The ground-state spin of spins 5/2 on a 10-site fragment of the face-centred cubic lattice

All 10 sites have spin s = 5/2. H = Σ J Sᵢ·Sⱼ over 14 bonds:
J = 1 on 1–2, 2–3, 2–4, 2–5, 3–5, 3–8, 4–5, 4–9, 6–7, 7–8, 7–9, 7–10, 8–10, 9–10
Without diagonalizing, which total spin from 0 to 25 has the least energy E(S)? M is the total Sᶻ.

Bounds are rounded outwards (lower ones down, upper ones up). Differences and the percentage come from the printed bounds.

Lieb–Mattis fails on the loop 2–3–5–2, with its 3 antiferromagnetic bonds. A best collinear state turns 2, 5, 6, 8, 9 down and frustrates 2–5, 7–10, for an energy −87.5 + 2×12.5 = −62.5 and |M| = 0.

S(A) sums the spins on the sites A, and a ⊗ b → c gives the sizes of two spins and of their sum. In a coupled state Sᵢ acts as gᵢS(A) (projection theorem), with g = 1 at first. Joining A to B adds the energy K times the product S(A)·S(B), where K = Σ J gᵢgⱼ over the bonds between them:
  Align S(1,3,4) to 15/2: g = 1/3.
  Align S(6,8,9) to 15/2: g = 1/3.
  S(6,8,9) with S₇, 15/2 ⊗ 5/2 → 5: product (30 − 63.75 − 8.75)/2 = −21.25, K = 3×1×(1/3) = 1, energy −21.25; g scales by (63.75 − 21.25)/30 = 17/12 and −5/12.
  S₅ with S(6,7,8,9), 5/2 ⊗ 5 → 15/2: product (63.75 − 8.75 − 30)/2 = 12.5, K = 0, energy 0; g scales by (8.75 + 12.5)/63.75 = 1/3 and 2/3.
  S(1,3,4) with S₂, 15/2 ⊗ 5/2 → 5: product (30 − 63.75 − 8.75)/2 = −21.25, K = 3×1×(1/3) = 1, energy −21.25; g scales by (63.75 − 21.25)/30 = 17/12 and −5/12.
  S(1,2,3,4) with S(5…9), 5 ⊗ 15/2 → 5/2: product (8.75 − 30 − 63.75)/2 = −42.5, K = 1×(−5/12)×(1/3) + 2×1×(1/3)×(17/36) + 2×1×(17/54)×(17/36) = 115/243, energy −9775/486; g scales by (30 − 42.5)/8.75 = −10/7 and 17/7.
  S(1…9) with S₁₀, 5/2 ⊗ 5/2 → 0: product (0 − 8.75 − 8.75)/2 = −8.75, K = 1×(−85/126) + 2×1×(289/378) = 323/378, energy −1615/216.
So min E ≤ −2×21.25 − 9775/486 − 1615/216 < −70.090, with S = 0. A matrix-product state certifies E(0) ≤ −72.163. Any sector with a lower bound above that is out.

Split H − (9/2)M into solvable pieces, whose minima add up to a lower bound. M′ is a piece's own M:
  S₁·S₂ − 2M′ is least at 5/2 ⊗ 5/2 → 1: −31/4 − 2×1 = −39/4; likewise S₆·S₇
  (1/3) S₃·S₅ − M′ is least at 5/2 ⊗ 5/2 → 2: (1/3)×(−23/4) − 1×2 = −47/12; likewise S₄·S₅, S₈·S₁₀ and S₉·S₁₀
  S₃·S₈ − 2M′ is least at 5/2 ⊗ 5/2 → 1: −31/4 − 2×1 = −39/4; likewise S₄·S₉
  (1/3) S₂·S(3,4) is least at 5/2 ⊗ 5 → 5/2: (1/3)×(−15) = −5; likewise S₇·S(8,9)
  (1/4) S(2,3,5)² − M′ is least at spin 3/2: (1/4)×(15/4) − 1×(3/2) = −9/16; likewise S(2,4,5)², S(7,8,10)² and S(7,9,10)²
  (1/6) S(2,5)·S(3,4) − (1/2)M′ is least at 5 ⊗ 5 → 2: (1/6)×(−27) − (1/2)×2 = −11/2; likewise S(7,10)·S(8,9)
Bonds in several pieces get their full J: 1/2 + 1/3 + 1/6 = 1 on 2–3, 3–5; 2×1/2 = 1 on 2–5 (and bonds equivalent by symmetry). The pieces' fields total 2 on 1, 6; 2 + 2×1 + 1/2 = 9/2 on 2, 3, 4, 7, 8, 9; 4×1 + 1/2 = 9/2 on 5, 10. The field missing on single spins costs at most 2×(5/2)×(5/2) = 25/2. Subtract the squares' s(s+1) terms, 105/4. The sum is −2×39/4 − 4×47/12 − 2×39/4 − 2×5 − 4×9/16 − 2×11/2 − 25/2 − 105/4 = −350/3, so at M = S, E(S) ≥ −350/3 + (9/2)S. That reaches −72.163 at S ≈ 9.89, and excludes S ≥ 10.

A moment bound minimizes ⟨H⟩ requiring only ⟨O†O⟩ ≥ 0 for spin polynomials O of a given degree (at degree 3, scalars and vectors on connected sites), and that S² acts as S(S+1) in the moments used. Optimality adds two facts about a sector's lowest state: ⟨[H, Sᵢ·Sⱼ×Sₖ]⟩ = 0, and ⟨[O, [H, O]]⟩ ≥ 0 for O = Σ c Sᵢ·Sⱼ. Certified bounds on E(S) (costs are for S = 0), with a dash where one wasn't run:
S | multiplets | degree 1 (18 moments, <0.1 s) ≥ | degree 2 (336, 0.2 s) ≥ | + optimality (336, 0.3 s) ≥ | + degree 3 (1195, 2 s) ≥ | trial ≤
0 | 70,146 | −87.501 | −72.389 | −72.318 | −72.186 | −72.163
1 | 204,050 | −87.478 | −72.336 | −72.265 | −72.096 | −72.031
2 | 319,725 | −87.348 | −72.149 | – | – | –
3 | 407,925 | −87.028 | −71.751 | – | – | –
4 | 463,155 | −86.440 | −71.043 | – | – | –
5 | 484,155 | −85.506 | −69.920 | – | – | –
6 | 473,670 | −84.146 | −68.290 | – | – | –
7 | 437,590 | −82.288 | −66.084 | – | – | –
8 | 383,670 | −79.875 | −63.253 | – | – | –
9 | 320,166 | −76.866 | −59.769 | – | – | –
The spins not listed are already excluded.

Degree 1 removes none; degree 2 removes S = 2 to 9; optimality removes none; degree 3 removes S = 1. E(0) is enclosed to 0.023 (0.032% of 72.163). So the ground state has S = 0, as the collinear state suggests. The lowest level of another spin lies between −72.149 + 72.163 = 0.014 and −72.031 + 72.186 = 0.155 higher.

Uncertified, symmetrized ⟨Sᵢ·Sⱼ⟩ at S = 0 in the last relaxation (trial state in brackets), for one bond of each symmetry class: −7.81 (−7.81) on 1–2, −6.18 (−6.21) on 2–3, 5.17 (5.25) on 2–5, −7.16 (−7.18) on 3–5, −6.76 (−6.76) on 3–8.